Temple and Lehmann bounds for the smeared Cornell potential for charmonium in the s wave

In the continuum in three dimensions, H = −0.625∇² + V(r), in GeV and GeV⁻¹, for two quarks of mass 1.6, with V(r) = −0.6 erf(2r)/r + 0.18r. Bound the lowest level E with ℓ = 0, using N-term polynomials in r times r e^(−0.8r) or in r² times r e^(−0.175r²) as reduced radial functions. Errors are relative to the kinetic energy.

Bounds are rounded outwards (lower ones down, upper ones up), and Temple's parameter ρ is rounded down. Errors and the gap come from the printed numbers.

Temple's bound, E ≥ ⟨H⟩ − σ²/(ρ − ⟨H⟩) with σ² = ⟨H²⟩ − ⟨H⟩², follows from (H − E)(H − ρ) ≥ 0. It needs a ρ above ⟨H⟩ and no higher than the rest of this sector's spectrum. Interval arithmetic shows V ≥ 1.0331 − 0.00924361875/sinh²(0.31r) − 1.62786793125 sech²(0.31r). That Pöschl–Teller potential, a constant plus 0.625[α²s(s − 1)/sinh²(αr) − α²b(b + 1) sech²(αr)] with α = 0.31, s = 0.81 and b = 4.73, adds 0.625[−α²(b − s − 2n)²] to that constant for n nodes. It therefore has its second level at 1.0331 + 0.625[−(0.31·1.92)²] ≈ 0.8117, so take ρ = 0.81. For reference, node counting gives 0.2722304 < E < 0.2722305, with a kinetic energy near 0.350. The tables give the N-term Ritz upper bound, that state's variance and Temple bound, and Lehmann's lower bound. Brackets give errors from the middle of the node count's interval.

For u = r e^(−0.8r), Hu/u = 1/r − 0.4 + 0.18r − 0.6 erf(2r)/r. ⟨1/r⟩ = 4/5 = 0.8, ⟨r⟩ = 15/8 = 1.875 and ⟨erf(2r)/r⟩ ≈ 0.725990, so ⟨H⟩ ≈ 0.301906. The square is 1/r² − 0.8/r + 0.52 − 0.144r + 0.0324r² − 1.2 erf(2r)/r² + 0.36 erf²(2r)/r² + 0.48 erf(2r)/r − 0.216 erf(2r), so ⟨H²⟩ ≈ 1.280000 − 0.640000 + 0.520000 − 0.270000 + 0.151875 − 1.030330 + 0.256824 + 0.348475 − 0.211019 ≈ 0.405825 and σ² ≈ 0.31468. Temple subtracts 0.31468/0.50809 ≈ 0.6193.
With u normalized and ru added, the matrices of 1, H and H² are S ≈ [[1, 1.875], [1.875, 4.6875]], H ≈ [[0.301906, 0.507585], [0.507585, 2.14259]] and G ≈ [[0.405825, −0.263279], [−0.263279, 1.92575]]. From the unrounded entries, Ritz's equation is λ² − 1.41170λ + 0.332133 ≈ 0. Lehmann's bound, the best Temple bound in the span, is the root below ρ of det(G − ρH − λ(H − ρS)), here λ² − 9.49514λ + 2.33156 ≈ 0.
N | Ritz | its σ² | its Temple bound | Lehmann
1 | 0.302 (8.5%) | 0.3147 | −0.318 (169%) | −0.318 (169%)
2 | 0.299 (7.6%) | 0.206 | −0.105 (108%) | 0.252 (5.8%)
3 | 0.2759 (1.0%) | 0.0238 | 0.231 (12%) | 0.2679 (1.2%)
4 | 0.272307 (0.022%) | 0.000374 | 0.27161 (0.18%) | 0.27186 (0.11%)
6 | 0.272248 (0.0050%) | 0.000207 | 0.27186 (0.11%) | 0.27201 (0.063%)
8 | 0.272242 (0.0033%) | 0.000122 | 0.27201 (0.063%) | 0.27205 (0.052%)
At N = 8 (2.6 s), the Ritz state's innermost 1% of probability carries 43% of σ², and its outermost 1% carries 7%. The node count's ρ = 0.884 would take Lehmann's bound to 0.27211 (0.034%).

For u = r e^(−0.175r²), Hu/u = 0.65625 + 0.18r − 0.0765625r² − 0.6 erf(2r)/r. ⟨r⟩ = 4√35/(7√π) ≈ 1.907309, ⟨r²⟩ = 30/7 ≈ 4.285714 and ⟨erf(2r)/r⟩ ≈ 0.6401392, so ⟨H⟩ ≈ 0.287357. The square is 0.4306640625 + 0.23625r − 0.06808828125r² − 0.0275625r³ + 0.00586181640625r⁴ + 0.36 erf²(2r)/r² − 0.7875 erf(2r)/r − 0.216 erf(2r) + 0.091875r erf(2r), so ⟨H²⟩ ≈ 0.430664 + 0.450602 − 0.291807 − 0.300401 + 0.179443 + 0.187205 − 0.504110 − 0.213855 + 0.174797 ≈ 0.112538 and σ² ≈ 0.02996. Temple subtracts 0.02996/0.5226 ≈ 0.05733.
Adding r²u gives S ≈ [[1, 4.28571], [4.28571, 30.6122]], H ≈ [[0.287357, 1.28902], [1.28902, 17.6433]] and G ≈ [[0.112538, 0.53763], [0.53763, 14.8182]]. From the unrounded entries, Ritz's equation is λ² − 1.25694λ + 0.278348 ≈ 0. Lehmann's is λ² − 1.58723λ + 0.312211 ≈ 0.
N | Ritz | its σ² | its Temple bound | Lehmann
1 | 0.288 (4.5%) | 0.0300 | 0.230 (12%) | 0.230 (12%)
2 | 0.287 (4.2%) | 0.0299 | 0.229 (12%) | 0.230 (12%)
3 | 0.2763 (1.2%) | 0.0152 | 0.247 (7.2%) | 0.253 (5.5%)
4 | 0.2751 (0.82%) | 0.0122 | 0.252 (5.8%) | 0.254 (5.2%)
6 | 0.27318 (0.27%) | 0.00623 | 0.261 (3.2%) | 0.2627 (2.7%)
8 | 0.27264 (0.12%) | 0.00347 | 0.2661 (1.8%) | 0.2666 (1.6%)
At N = 8 (2.6 s), the Ritz state's innermost 1% of probability carries 28% of σ², and its outermost 1% carries 6%.

With ρ = 0.81, the tables give at best 0.27205 ≤ E ≤ 0.272242, a gap of 0.055%.